A Coulomb centre in an anisotropic trap

A particle in three dimensions has H = p₁² + (4/9)p₂² + (9/4)p₃² − 2/r + x² + y² + 4z², with ħ = 1 and momenta p₁, p₂, p₃ along x, y, z. Enclose its lowest energy E₀.

Bounds are rounded outwards (lower ones down, upper ones up). Gaps and percentages come from the rounded numbers as printed.

Split the coefficient of pᵢ² as sᵢ² + tᵢ². Expanding Σ‖(sᵢ∂ᵢ + κxᵢ/r)ψ‖² ≥ 0 gives Σsᵢ²pᵢ² ≥ (κ/r)Σsᵢ(1 − xᵢ²/r²) − κ², and the last sum is at least that of the two smallest sᵢ, so κ can be set to cancel the Coulomb term. The rest of each kinetic term goes to the trap, as t²p² + w²x² ≥ tw.

All of the kinetic energy: s = (1, 2/3, 3/2) needs κ = 2/(2/3 + 1) = 6/5, so E₀ ≥ −36/25 = −1.44.

One share for all axes: s = (4/5, 8/15, 6/5) leaves t = (3/5, 2/5, 9/10), and needs κ = 2/(8/15 + 4/5) = 3/2, so E₀ ≥ −9/4 + 3/5 + 2/5 + 9/5 = 11/20 = 0.55.

A share for each axis: s = (12/13, 8/13, 9/10) leaves t = (5/13, 10/39, 6/5), and needs κ = 2/(8/13 + 9/10) = 260/197, so E₀ ≥ −67600/38809 + 5/13 + 10/39 + 12/5 > 1.29.

A radial state sees the averages over the axes, (133/108)(−∇² + V) with V = 216r²/133 − 216/(133r); call the bracket's lowest level ε. The state ψ = e^(−a²r²/2) has ⟨rⁿ⁺²⟩/⟨rⁿ⟩ = (n + 3)/(2a²) and ⟨r⟩ = 2/(√π·a), and kinetic energy 3a²/2. So ⟨−∇² + V⟩ = 3a²/2 + 324/(133a²) − 432a/(133√π), which has a minimum near a = 1.32, and a = 4/3 gives ε ≤ 8/3 + 729/532 − 576/(133√π) < 1.60. Hence, from the unrounded value, E₀ ≤ (133/108)ε ≤ 6443/1296 − 16/(3√π) < 1.97.

So 1.29 ≤ E₀ ≤ 1.97, a gap of 20% of the kinetic energy (3.41). Numerically (uncertified) E₀ ≈ 1.733. On the same scale the lower bounds −1.44, 0.55 and 1.29 miss it by 93%, 35% and 13%, and the upper by 7.0%.